The Hartree–Fock weight in pterin, from energy moments

Pterin, C₆H₅N₅O, has the SMILES Nc1nc2nccnc2c(=O)[nH]1, whose order numbers its heavy atoms. It is held planar, with these (y, z) in Å: N1 (−0.97, −3.06), C2 (−0.46, −1.80), N3 (−1.27, −0.78), C4 (−0.70, 0.47), N5 (−1.55, 1.52), C6 (−1.00, 2.73), C7 (0.39, 2.94), N8 (1.24, 1.92), C9 (0.70, 0.69), C10 (1.62, −0.47), O11 (2.84, −0.46), N12 (0.92, −1.69), H on N1 (−1.98, −3.14), H on N1 (−0.40, −3.89). The other hydrogens lie on the outer bisectors, with C–H = 1.09 Å and N–H = 1.01 Å. Ĥ is the Coulomb Hamiltonian of 8 of its 14 valence π electrons (76 electrons in all are frozen) in 8 orbitals: π₄² π₅² π₆² π₇² of Hartree–Fock (RHF) in 6-31G, and the lowest 4 of the 5 virtual π combinations closest to the STO-3G space. Its rounded integrals define a finite-basis problem, not the continuum one. Energies are in mEh, with totals counted from E(RHF) = −576.974 Eh. The Fock levels are π₄ −465 (27% on N1), π₅ −443 (42% on N12), π₆ −423 (27% on C6), π₇ −329 (23% on N3), π₈ 123 (24% on N8), π₉ 152 (28% on C4), π₁₀ 239 (25% on C10) and π₁₁ 299. Percentages are uncertified weights of orbitals on atoms and, below, of vectors in excitations i → a of the RHF determinant (only the largest are listed).

ψ is the lowest of 1764 ¹A′ states (in Cs), with energy E₀. Bound w = |⟨Φ|ψ⟩|², for the RHF determinant Φ, from its Lanczos coefficients a_k (diagonal) and b_k, which encode its energy moments, and a sharp floor under the second level. Bounds are rounded outwards. Widths are taken from the printed bounds; other table entries, intermediate steps and diagnostics use unrounded values.

As exceptions, (V/D)², the share of the variance and the share of the slack come from the printed numbers.

The second ¹A′ level (74% π₇ → π₈), rounded down, is β = 207. A verified Cholesky factorization of Ĥ − β plus a rank-one term proves that only ψ lies below it (this step needs the whole matrix, and is not timed below). So w is Φ's whole weight below 207. These are the heaviest excitations in ψ, each with the norm V and mean energy D of its part of ĤΦ, and the first-order weight (V/D)² (all uncertified):
excitation | coupling V | energy D | (V/D)² | weight in ψ
π₆ π₇ → π₈ π₉ | 57 | 671 | 0.0072 | 0.0077
π₆² → π₈² | 52 | 715 | 0.0053 | 0.0058
π₇² → π₉² | 41 | 589 | 0.0048 | 0.0047
π₄ π₇ → π₉ π₁₀ | 40 | 858 | 0.0022 | 0.0030
π₄ π₆ → π₈ π₉ | 47 | 806 | 0.0034 | 0.0027

Their V² make up 26% of the variance, b₁² = 209.37². With a₁ = 0, Cantelli's inequality gives w ≥ 207²/(207² + 209.37²) ≈ 0.494. Next, a₂ = 851.00, so the Ritz values are 425.5 ∓ √(425.5² + 209.37²) = −48.72 and 899.72. As E₀ is below the first, averaging (Ĥ − 899.72)² in Φ gives w ≤ (209.37² + 899.72²)/948.44² ≈ 0.949 (Gauss). For the other side, the pivots of the Lanczos matrix minus β start from d₁ = −207, with d₂ = 851.00 − 207 + 209.37²/207 = 855.8. Closing the chain with a* = β + b₂²/d₂ = 207 + 350.48²/855.8 = 350.5 makes β an eigenvalue, with the levels −69.7, 207 and 1064.3 (Gauss–Radau) and the lowest eigenvector (1, −0.3331, 0.2778). No spectrum with these moments has less weight below β (Chebyshev–Markov–Stieltjes), so w ≥ 1/(1 + 0.3331² + 0.2778²) ≈ 0.841.

Repeating this for 9 steps (11 ms to find a_k and b_k), the lowest levels also enclose E₀ (Lehmann, Ritz). The last column uses the uncertified w = 0.92749:
k | a_k | b_k | d_k | a* | E₀ ≥ | E₀ ≤ | w ≥ | w ≤ | width/(1 − w)
1 | 0 | 209 | −207 | −5 | −211.8 | 0 | 0.494 | 1 | 7.0
2 | 851 | 350 | 856 | 351 | −69.8 | −48.7 | 0.841 | 0.949 | 1.5
3 | 1335 | 570 | 984 | 538 | −57.5 | −53.7 | 0.909 | 0.935 | 0.36
4 | 1517 | 728 | 979 | 748 | −55.64 | −54.67 | 0.9220 | 0.9303 | 0.11
5 | 1826 | 798 | 1077 | 799 | −55.21 | −54.93 | 0.9259 | 0.9287 | 0.039
6 | 1892 | 938 | 1093 | 1012 | −55.100 | −55.010 | 0.9270 | 0.9281 | 0.015
7 | 1882 | 886 | 870 | 1109 | −55.074 | −55.042 | 0.92730 | 0.92773 | 0.0059
8 | 2018 | 888 | 909 | 1074 | −55.066 | −55.054 | 0.92741 | 0.92759 | 0.0025
9 | 2008 | 869 | 934 | 1016 | −55.0626 | −55.0589 | 0.927460 | 0.927523 | 0.00087

At k = 3, 71% of the slack is in the lower bound, whose spectrum puts 0.040 at 207. The true second level has 0.00027, and the heaviest excited levels have 0.0053 at 468 (13% π₇² → π₈²), 0.0053 at 530 (10% π₆ π₇ → π₈ π₉) and 0.0046 at 597 (24% π₄ π₇ → π₉²), uncertified. Lowering β to 76 or −3 would leave w ≥ 0.856 or 0.618. Knowing E₀ = −55.06 would give Eckart's w ≥ 207/262.06 ≈ 0.789, and Gordon's w ≤ 1/(1 + (55.06/209.37)²) ≈ 0.936, and then [0.913, 0.930] at k = 2, [0.9249, 0.9281] at k = 3 and [0.92687, 0.92770] at k = 4.